Traces of powers of H for a Kitaev–Γ model on a triangle

Each site has a spin ½ with Pauli matrices X, Y, Z, and a string is a product of these. From symmetries and four moments of the spectrum, bound the lowest eigenvalue E₀ of
  (a) H = −3Y₁Y₂ − 3Z₁Z₃ − 3X₂X₃ + 2X₁Z₂ + 2Z₁X₂ + 2X₁Y₃ + 2Y₁X₃ + 2Y₂Z₃ + 2Z₂Y₃
  (b) H = Y₁Y₂ + X₁X₃ + Z₂Z₃ + X₁Z₂ + Z₁X₂ + Y₁Z₃ + Z₁Y₃ + X₂Y₃ + Y₂X₃

Bounds are rounded outwards (lower ones down, upper ones up). Percentages come from the rounded numbers as printed.

(a) Let τ be the trace divided by 8, which picks out the constant term. Then τ(H) = 0 and τ(H²) = 9 + 9 + 9 + 4 + 4 + 4 + 4 + 4 + 4 = 51. The commuting pairs give
  2(−3Y₁Y₂)(2X₁Z₂) = −12Z₁X₂
  2(−3Y₁Y₂)(2Z₁X₂) = −12X₁Z₂
  2(−3Y₁Y₂)(2Y₁X₃) = −12Y₂X₃
  2(−3Y₁Y₂)(2Y₂Z₃) = −12Y₁Z₃
  2(−3Z₁Z₃)(2Z₁X₂) = −12X₂Z₃
  2(−3Z₁Z₃)(2X₁Y₃) = −12Y₁X₃
  2(−3Z₁Z₃)(2Y₁X₃) = −12X₁Y₃
  2(−3Z₁Z₃)(2Y₂Z₃) = −12Z₁Y₂
  2(−3X₂X₃)(2Z₁X₂) = −12Z₁X₃
  2(−3X₂X₃)(2Y₁X₃) = −12Y₁X₂
  2(−3X₂X₃)(2Y₂Z₃) = −12Z₂Y₃
  2(−3X₂X₃)(2Z₂Y₃) = −12Y₂Z₃
  2(2X₁Z₂)(2Z₁X₂) = 8Y₁Y₂
  2(2X₁Z₂)(2X₁Y₃) = 8Z₂Y₃
  2(2X₁Z₂)(2Z₂Y₃) = 8X₁Y₃
  2(2X₁Y₃)(2Y₁X₃) = 8Z₁Z₃
  2(2X₁Y₃)(2Z₂Y₃) = 8X₁Z₂
  2(2Y₂Z₃)(2Z₂Y₃) = 8X₂X₃
so H² = 51 − 12Z₁X₂ − 4X₁Z₂ − 12Y₂X₃ − 12Y₁Z₃ − 12X₂Z₃ − 12Y₁X₃ − 4X₁Y₃ − 12Z₁Y₂ − 12Z₁X₃ − 12Y₁X₂ − 4Z₂Y₃ − 12Y₂Z₃ + 8Y₁Y₂ + 8Z₁Z₃ + 8X₂X₃. Pairing equal strings, τ(H³) = −3·8 − 3·8 − 3·8 + 2·(−4) + 2·(−12) + 2·(−4) + 2·(−12) + 2·(−12) + 2·(−4) = −168 and τ(H⁴) = 51² + 12² + 4² + 12² + 12² + 12² + 12² + 4² + 12² + 12² + 12² + 4² + 12² + 8² + 8² + 8² = 4137.

By Samuelson's inequality, a value taken by a fraction w of a list is within √(variance·(1/w − 1)) of its mean. With w = 1/8, E₀ ≥ −√(51·7) = −√357 ≥ −18.8945. But every term has an even number of spins and the number of sites is odd, so by Kramers' theorem every level is at least double. Then w = 1/4 and E₀ ≥ −3√17 ≥ −12.3694.

The same inequality holds for the spectrum of (H − 2)². For (H − a)², the mean is τ(H²) + a² and the variance is τ(H⁴) − τ(H²)² − 4aτ(H³) + 4a²τ(H²). Here the mean is 51 + 4 = 55 and the variance is 4137 − 2601 + 1344 + 816 = 3696. So (E₀ − 2)² ≤ 55 + √(3696·3) = 55 + 12√77, and E₀ ≥ −10.661.

The best mixed state proportional to (H − b)² has as its energy the lower root of τ(H²)x² − τ(H³)x − τ(H²)². From 51x² + 168x − 2601 = 0, E₀ ≤ −28/17 − 19√43/17 ≤ −8.9759. To do better, take the state (unnormalized, with Z = 1 on ↑):
  7|↑↑↑⟩ + (−1 − i)|↑↑↓⟩ + (−3 − 5i)|↑↓↑⟩ + (2 − 2i)|↑↓↓⟩ + (−1 − 3i)|↓↑↑⟩ + (−2 − 5i)|↓↑↓⟩ + (−3 − 2i)|↓↓↑⟩ + (−1 − 2i)|↓↓↓⟩ on sites 1, 2 and 3, with ⟨X₁Z₂⟩ = −7/25, ⟨X₁Y₃⟩ = −26/75, ⟨Y₁Y₂⟩ = ⟨Z₁Z₃⟩ = 14/25, ⟨Y₁X₃⟩ = ⟨Z₁X₂⟩ = −14/25, ⟨X₂X₃⟩ = 3/5, ⟨Y₂Z₃⟩ = −3/5, ⟨Z₂Y₃⟩ = −28/75
This gives ⟨H⟩ = −3·(14/25) − 3·(14/25) − 3·(3/5) + 2·(−7/25) + 2·(−14/25) + 2·(−26/75) + 2·(−14/25) + 2·(−3/5) + 2·(−28/75) = −53/5 = −10.6.

Hence −10.661 ≤ E₀ ≤ −10.6, a gap of 0.58% of the trial energy's depth below the spectrum's mean (at 0). Numerically (uncertified) E₀ ≈ −10.6603, so the upper bound has 99% of the slack.

(b) Here τ(H²) = 1 + 1 + 1 + 1 + 1 + 1 + 1 + 1 + 1 = 9. The commuting pairs give
  2(Y₁Y₂)(X₁Z₂) = 2Z₁X₂
  2(Y₁Y₂)(Z₁X₂) = 2X₁Z₂
  2(Y₁Y₂)(Y₁Z₃) = 2Y₂Z₃
  2(Y₁Y₂)(Y₂X₃) = 2Y₁X₃
  2(X₁X₃)(X₁Z₂) = 2Z₂X₃
  2(X₁X₃)(Y₁Z₃) = 2Z₁Y₃
  2(X₁X₃)(Z₁Y₃) = 2Y₁Z₃
  2(X₁X₃)(Y₂X₃) = 2X₁Y₂
  2(Z₂Z₃)(X₁Z₂) = 2X₁Z₃
  2(Z₂Z₃)(Y₁Z₃) = 2Y₁Z₂
  2(Z₂Z₃)(X₂Y₃) = 2Y₂X₃
  2(Z₂Z₃)(Y₂X₃) = 2X₂Y₃
  2(X₁Z₂)(Z₁X₂) = 2Y₁Y₂
  2(Z₁X₂)(Z₁Y₃) = 2X₂Y₃
  2(Z₁X₂)(X₂Y₃) = 2Z₁Y₃
  2(Y₁Z₃)(Z₁Y₃) = 2X₁X₃
  2(Z₁Y₃)(X₂Y₃) = 2Z₁X₂
  2(X₂Y₃)(Y₂X₃) = 2Z₂Z₃
so H² = 9 + 4Z₁X₂ + 2X₁Z₂ + 2Y₂Z₃ + 2Y₁X₃ + 2Z₂X₃ + 4Z₁Y₃ + 2Y₁Z₃ + 2X₁Y₂ + 2X₁Z₃ + 2Y₁Z₂ + 2Y₂X₃ + 4X₂Y₃ + 2Y₁Y₂ + 2X₁X₃ + 2Z₂Z₃. Pairing equal strings, τ(H³) = 2 + 2 + 2 + 2 + 4 + 2 + 4 + 4 + 2 = 24 and τ(H⁴) = 9² + 4² + 2² + 2² + 2² + 2² + 4² + 2² + 2² + 2² + 2² + 2² + 4² + 2² + 2² + 2² = 177.

With w = 1/8, E₀ ≥ −√(9·7) = −3√7 ≥ −7.9373. Again every level is at least double. Then w = 1/4 and E₀ ≥ −3√3 ≥ −5.1962.

The same inequality holds for the spectrum of (H − 2)². Here the mean is 9 + 4 = 13 and the variance is 177 − 81 − 192 + 144 = 48. So (E₀ − 2)² ≤ 13 + √(48·3) = 25, and E₀ ≥ −3.

From 9x² − 24x − 81 = 0, E₀ ≤ 4/3 − √97/3 ≤ −1.9496. To do better, take the state:
  (1 − i)|↑↑↑⟩ + (1 − i)|↑↑↓⟩ + (1 + i)|↑↓↑⟩ + (−1 − i)|↑↓↓⟩ + 2i|↓↑↓⟩ + 2|↓↓↑⟩ on sites 1, 2 and 3, with ⟨X₁Z₂⟩ = ⟨X₁X₃⟩ = ⟨Y₁Y₂⟩ = ⟨Y₁Z₃⟩ = ⟨Y₂X₃⟩ = ⟨Z₂Z₃⟩ = −1/2, ⟨Z₁X₂⟩ = ⟨Z₁Y₃⟩ = ⟨X₂Y₃⟩ = 0
This gives ⟨H⟩ = −1/2 − 1/2 − 1/2 − 1/2 − 1/2 − 1/2 = −3. The bounds meet, so E₀ = −3.